Certifying the spin gap of a C₁₁H₁₁ radical with one octagon in the Hubbard model

The molecule is C₁₁H₁₁, with the SMILES [CH2]C(=C)C1=CC=CC=CC=C1. Its 11 carbons, numbered in that order, have one π orbital each, and the 11 bonds are 1–2–3, 4–5–…–11, 2–4 and 4–11. The Hamiltonian is H = −t Σ hᵢⱼ + U Σ nᵢ↑nᵢ↓, where hᵢⱼ = Σσ (c†ᵢσ cⱼσ + h.c.) hops along a bond. Here t = 1 and U = 3, so energies are in units of t.

For 11 π electrons in this finite lattice model, E(S) is the lowest energy with total spin S. Which spin lies lowest, and by how much?

Bounds are rounded outwards (lower ones down, upper ones up). Gaps and percentages come from the rounded numbers.

The Hückel levels are ±2.1753, ±1.7321, ±1.4142, ±1.1260 and 0 (three times), so 11 free electrons leave an open shell, with three in the three orbitals at 0. That level is spanned by |1⟩ − |3⟩, |1⟩ − |4⟩ + |6⟩ − |8⟩ + |10⟩ and |5⟩ − |7⟩ + |9⟩ − |11⟩. Atoms 1, 3, 4, 6, 8 and 10 form one sublattice, against five in the other, so Lieb's theorem gives S = 1/2, but not the size of the gap. The table has the first four of the six possible spins.

S | multiplets | free electrons | E(S) ≤ (Lanczos vector)
1/2 | 104,544 | −12.90 | −7.281
3/2 | 81,675 | −12.90 | −7.056
5/2 | 24,200 | −10.64 | −5.808
7/2 | 2,904 | −7.81 | −4.229

The trial states suggest Δ = E(3/2) − E(1/2) ≈ 0.225, but a positive lower bound on Δ needs a lower bound on E(3/2) above −7.281. We minimize ⟨H⟩ over moments for which ⟨A†B⟩ is a positive semidefinite matrix, and verify the dual solution in interval arithmetic. The sector enters as ⟨A†Z⟩ = 0 for Z = Σnᵢ − 11 and the total Sᶻ − S and S⁺, which annihilate a multiplet's top state. Moments are averaged over particle–hole conjugation and the four permutations of the atoms that preserve H. Rung 0 draws A and B from 1, cᵢσ, nᵢ, nᵢ↑nᵢ↓, cᵢ↑cᵢ↓ and the spins Sᵢ, and each later rung adds a family, all together with adjoints, spin-rotated images and i ↔ j.

rung | added | moments | seconds | E(1/2) ≥ | E(3/2) ≥ | Δ ≥ | Δ ≤
0 | – | 234 and 234 | 0.2 | −12.896 | −12.896 | −5.615 | 5.840
1 | nᵢ↓cᵢ↑ on the 11 atoms | 314 and 314 | 0.3 | −8.204 | −7.669 | −0.388 | 1.148
2 | Sᶻᵢcⱼ↑ + S⁻ᵢcⱼ↓ on the 11 bonds | 593 and 593 | 1.2 | −7.657 | −7.368 | −0.087 | 0.601
3 | Sᶻᵢcₖ↑ + S⁻ᵢcₖ↓ on the 13 pairs i, k two bonds apart | 1128 and 1128 | 5.6 | −7.524 | −7.304 | −0.023 | 0.468
4 | c†ᵢσ cⱼσ′ and cᵢσ cⱼσ′ on the 11 bonds | 1466 and 1466 | 9.7 | −7.522 | −7.294 | −0.013 | 0.466
5 | c†ⱼ↓cᵢ↑cᵢ↓ on the 11 bonds | 2018 and 2018 | 19 | −7.510 | −7.251 | 0.030 | 0.454
6 | nᵢcⱼ↑ on the 11 bonds | 2706 and 2706 | 45 | −7.489 | −7.209 | 0.072 | 0.433

Rung 5 is the first to prove Δ > 0, and the last bracket is 160% as wide as the expected gap. For the other spins, rung 1 without the condition on S⁺ gives E(S) ≥ −6.494 for all S ≥ 5/2. So the ground state is a doublet, and these bounds put every other spin at least 0.072 higher. The differences of each rung's two lower bounds, 0.535, 0.289, 0.220, 0.228, 0.259 and 0.280 from rung 1 on, are only estimates. At rung 5, a rotation-invariant mixture with only ⟨S²⟩ ≥ 15/4 has 964 moments and gives E(3/2) ≥ −7.497, a loss of 0.246. Keeping Sᶻ = 3/2 but dropping the condition on S⁺ gives −7.252, a loss of 0.001.

Some uncertified moments at rung 6, beside the symmetry-averaged trial states', are:

moment | S = 1/2, optimum | S = 1/2, trial | S = 3/2, optimum | S = 3/2, trial
⟨Sᶻ₁⟩ | 0.266 | 0.295 | 0.335 | 0.336
⟨Sᶻ₂⟩ | −0.077 | −0.090 | −0.092 | −0.108
⟨Sᶻ₄⟩ | 0.040 | 0.059 | 0.125 | 0.142
⟨Sᶻ₅⟩ | −0.023 | −0.051 | 0.120 | 0.111
⟨Sᶻ₆⟩ | 0.028 | 0.045 | 0.102 | 0.104
⟨Sᶻ₇⟩ | −0.014 | −0.043 | 0.128 | 0.136
⟨Sᶻ₈⟩ | 0.023 | 0.042 | 0.097 | 0.091
⟨h₁₂⟩ | 1.080 | 1.094 | 1.049 | 1.072
⟨h₂₄⟩ | 0.753 | 0.711 | 0.801 | 0.768
⟨h₄₅⟩ | 0.993 | 0.979 | 0.940 | 0.935
⟨h₅₆⟩ | 1.098 | 1.081 | 1.096 | 1.130
⟨h₆₇⟩ | 1.053 | 1.040 | 1.023 | 1.008
⟨h₇₈⟩ | 1.072 | 1.055 | 1.056 | 1.069
electrons per orbital at −1.4142 | 1.877 | 1.853 | 1.845 | 1.850
electrons per orbital at −1.1260 | 1.832 | 1.809 | 1.779 | 1.807
electrons per orbital at 0.0000 | 1.000 | 1.000 | 1.000 | 1.000
electrons per orbital at 1.1260 | 0.168 | 0.191 | 0.221 | 0.193
electrons per orbital at 1.4142 | 0.123 | 0.147 | 0.155 | 0.150

For other values of U the first rungs give these lower bounds on Δ.

U | E(1/2) ≤ | E(3/2) ≤ | difference | rung 1 | rung 2 | rung 3 | rung 4 | rung 5
1 | −10.621 | −10.581 | 0.040 | −0.066 | −0.023 | −0.006 | −0.003 | 0.012
2 | −8.761 | −8.627 | 0.134 | −0.223 | −0.057 | −0.016 | −0.007 | 0.027
4 | −6.125 | −5.852 | 0.273 | −0.511 | −0.118 | −0.027 | −0.018 | 0.021
8 | −3.542 | −3.324 | 0.218 | −0.580 | −0.164 | −0.021 | −0.018 | −0.002
16 | −1.848 | −1.731 | 0.117 | −0.361 | −0.122 | 0.000 | 0.001 | 0.006